The mean repulsion in the lowest P° level of four bosons on a centre of charge 10, from bounds on energies

Four identical spinless bosons of unit mass and charge −1 move around a fixed charge Z = 10. In the continuum and in atomic units, H = Σᵢ(pᵢ²/2 − 10/rᵢ) + Σᵢ<ⱼ 1/rᵢⱼ. The sector P° has L = 1 and odd parity, with multiplets at E₁ ≤ E₂ ≤ …. Enclose the mean of A = Σᵢ<ⱼ 1/rᵢⱼ in the exact state at E₁.

Bounds are rounded outwards (lower ones down, upper ones up), with the last percentage rounded down. Widths and that percentage come from the printed numbers.

Let E(s) be the lowest P° level of H + sA. Using the exact state as a trial function for it gives E(s) ≤ E₁ + s⟨A⟩. So an upper bound on E₁ and a lower bound on E(s) confine ⟨A⟩, from below if s > 0 and from above if s < 0. With 320 Gaussians exp(−Σ aᵢⱼ rᵢ·rⱼ) times one component of a vector u, with u linear in the rᵢ, projected on P°, E₁ ≤ −138.06144. That state has ⟨A⟩ = 22.370, which isn't a bound. A separate calculation gives E₁ ≥ −138.063 and E₂ ≥ −134.748.

The free step is s = −1, where the sector begins with 1s³2p at −162.5. It gives ⟨A⟩ ≤ 24.439. For comparison, unscreened orbitals (1s³2p) have, in Slater integrals, 3F⁰(1s,1s) + 3F⁰(1s,2p) + G¹(1s,2p) = (15/8 + 59/81 + 112/2187)Z ≈ 2.6546Z = 26.546.

Smaller steps need Temple's inequality, and so a lower bound ρ on the second level of H + sA. For s > 0, A ≥ 0 lets ρ stay at −134.748. For s < 0, H + sA = (1 − |s|)H + |s|(H − A), so ρ = −134.748(1 − |s|) − 162.5|s| will do. We reoptimize the Gaussians for each s, and use the form of the inequality that weights the residual by inverse kinetic energy, in ball arithmetic. The sixth column is the width of E(s)'s enclosure divided by the size of s.
s | ρ | E(s) ≤ | E(s) ≥ | ⟨A⟩ | width per step | seconds
−0.05 | −136.136 | −139.18503 | −139.18631 | ≤ 22.498 | 0.026 | 140
−0.02 | −135.304 | −138.50966 | −138.51086 | ≤ 22.471 | 0.060 | 170
−0.005 | −134.887 | −138.17335 | −138.17458 | ≤ 22.628 | 0.25 | 160
0.005 | −134.748 | −137.94965 | −137.95081 | ≥ 22.126 | 0.23 | 170
0.02 | −134.748 | −137.61485 | −137.61628 | ≥ 22.258 | 0.072 | 140
0.05 | −134.748 | −136.94798 | −136.94980 | ≥ 22.232 | 0.036 | 150

The best steps are 0.02 and −0.02, so 22.258 ≤ ⟨A⟩ ≤ 22.471, a width of 0.95% of 22.370. At s = 0 the same inequality gives E₁ ≥ −138.06267, a width of only 0.0012. The upper bounds at s = 0 and ±0.05 bend as −2.0s², so a step costs about 2.0|s| + 0.0012/|s|. That is least at |s| = 0.024, where the two sides add up to 0.20, against the actual 0.21.

With −138.06267 ≤ E₁ ≤ −138.06144, the virial theorem 2E₁ = ⟨A⟩ − 10⟨Σ1/rᵢ⟩ puts ⟨Σ1/rᵢ⟩ in [29.838, 29.860], against 32.50 without repulsion. By Jensen's inequality the mean distance between two bosons is at least 6/22.471 ≥ 0.267, and the trial state's is 0.492. The unscreened 26.546 is at least 18% too high.